Delsarte–Yudin bounds for 49 pure states on ℂP⁴ with the Riesz repulsion 1/r⁶

N = 49 pure states of a system with 5 levels act as classical particles. Unit vectors x and y have the distance r = √(1 − |⟨x,y⟩|²). The energy E sums 1/r⁶ over all 1176 pairs, and E₀ is its minimum.

Bounds are rounded outwards (lower ones down, upper ones up). Gaps come from the printed bounds, and shares of the gap are rounded so that they add up.

With t = |⟨x,y⟩|², a pair has f(t) = 1/(1 − t)³. The zonal polynomials of ℂP⁴ are P₁ = (5t − 1)/4, P₂ = (21t² − 12t + 1)/10, P₃ = (84t³ − 84t² + 21t − 1)/20, P₄ = (330t⁴ − 480t³ + 216t² − 32t + 1)/35, … By the addition theorem, each structure factor S_k = 1 + (2/49) Σ_pairs P_k(t) is a sum of squares. For h = Σ c_k P_k,
E = 1200.5 c₀ − 24.5 h(1) + Σ_pairs (f − h) + 24.5 Σ_(k≥1) c_k S_k,
so E₀ ≥ 1200.5 c₀ − 24.5 h(1) if h ≤ f and c₁, c₂, … ≥ 0.

Where should h touch f? The uniform moments are ⟨t^j⟩ = 1/5, 1/15, 1/35, … If S₁ to S_m vanished, a particle's 48 partners would have Σ t^j = 49⟨t^j⟩ − 1 = 44/5, 34/15, 2/5, … up to j = m. Rule m, the Gauss or Radau quadrature for these sums, puts w partners at each root t of a polynomial. As f's derivatives are nonnegative, its Hermite interpolant there is an h ≤ f. Each has c_k ≥ 0, and proves E₀ ≥ 24.5 Σ w f. The last column is the rule's own 1 + Σ w P_(m+1)(t), which no real configuration can make negative. All entries are calculated from the unrounded t and w.
m | polynomial | t (w) | f(t) | lower bound | S_(m+1)
1 | 60t − 11 | 0.183 (48) | 1.836 | 2159 | −1.4
2 | t(66t − 17) | 0 (13.84), 0.258 (34.16) | 1.000, 2.444 | 2384.4 | 0.77
At m = 3, 252t² + 6t − 13 has a root outside (0, 1). Rule 2 has S₄ = 1.7, S₅ = 0.45, S₆ = 1.2, S₇ = 0.98, S₈ = 1.0, and nothing negative up to k = 14, so by duality those degrees add nothing.

For an explicit h of degree 2, round the nodes to 0, 0.25, 0.25 (doubled where h is tangent). Calculated unrounded and shown to 4 decimals, f's divided differences are
order 0: 1, 2.3704, 2.3704
order 1: 5.4815, 9.4815
order 2: 16
h = 1 + 5.4815t + 16t(t − 0.25)
= 1 + 1.4815t + 16t²
= 2.363 + 8.4995 P₁ + 7.619 P₂.
Here f − h = t(t − 0.25)² f⁽³⁾(ξ)/6 ≥ 0, h(1) = 18.4815 and E₀ ≥ 2383.

The best of 1000 numerical descents has, numerically, 3 kinds of site (36 + 9 + 4). Its pairs lie at t = 0 (×180), 0.005 (×162), 0.194 (×108), 1/4 (×36), 0.251 (×324), 0.261 (×36), 0.280 (×216), 0.293 (×108), 1/3 (×6), where f = 1.000, 1.015, 1.906, 2.370, 2.382, 2.476, 2.680, 2.833, 3.375 (at the unrounded t). Its verified energy gives 2384.4 ≤ E₀ ≤ 2401.5. Random positions average 4704, so the correlation energy (the amount that the upper bound saves) is 2303. Relative to the correlation energy, the gap is 11% at degree 1 and 0.74% at 2.

Of the remaining gap of 17.1, Σ (f − h) supplies 45.9% (all shares are uncertified, and from unrounded values). Here the trial's pairs are assigned to the relaxed optimum's nearest shell in t:
r | partners, relaxed | partners, trial | share of gap
0.862 | 34.2 | 34.04 | 38.5%
1.000 | 13.8 | 13.96 | 7.4%
The S_k supply 54.1%. Forbidding P_k at degree 2 adds the last column to the relative gap. A 0 means zero within the solvers' tolerance.
k | c_k | relaxed S_k | trial S_k | share of gap | loss
1 | 8.65 | 0 | 0.0012 | 1.5% | 52%
2 | 7.89 | 0 | 0.046 | 52.6% | 9.8%

No slack term can exceed the gap, so a ground state has every r ≥ 0.57 (by interval bounds on the last f − h; the trial's least is 0.816) and S₁ ≤ 17.1/(24.5c₁) ≤ 0.081.